Completing the square for a linear-plus-cubic potential on the line

A particle on the line has H = −d²/dx² + V with V = 9|x|³ − 4|x| (ħ²/2m = 1). E₀ is its lowest energy. Bound E₀ from below by factorizing H, and from above by a trial state.

Bounds are rounded outwards (lower ones down, upper ones up). Gaps, and the percentages by which bounds miss, come from the rounded numbers as printed.

The ground state has no node, so work among even states. By symmetry all formulas are written for x > 0.

For real W(x), integrating ‖ψ′ + Wψ‖² by parts gives H = A†A + U, with A = d/dx + W and U = V + W′ − W² (W(0) = 0 leaves no boundary term). As A†A ≥ 0, E₀ ≥ inf U, and a number lies under U if the difference can be written with no negative term.

With W = ax, U = 9x³ − a²x² − 4x + a, and inf U is largest near a = 1.81. For W = 2x,
  W′ = 2 and W² = 4x²
  U = 9x³ − 4x² − 4x + 2
  U = 9x(x − 2/3)² + 8(x − 1/2)² ≥ 0
so E₀ ≥ 0.

Upper bound. The mean energy of any trial state is at least E₀. The state ψ = e^(−a²x²/2) has ⟨xⁿ⁺²⟩/⟨xⁿ⟩ = (n + 1)/(2a²) and ⟨x⟩ = 1/(√π·a), and kinetic energy a²/2. So ⟨H⟩ = a²/2 + 9/(√π·a³) − 4/(√π·a), which has a minimum near a = 1.57, and a = 3/2 gives E₀ ≤ 9/8 + 8/(3√π) − 8/(3√π) = 9/8 < 1.13.

So 0.00 ≤ E₀ ≤ 1.13, a gap of 54% of the zero-point energy (2.08). Numerically (uncertified) E₀ ≈ 1.055. On the same scale the lower bound misses it by 51%, and the upper by 3.6%. In the numerical state, ⟨A†A⟩ makes up 7% of E₀ and ⟨U⟩ the other 93%.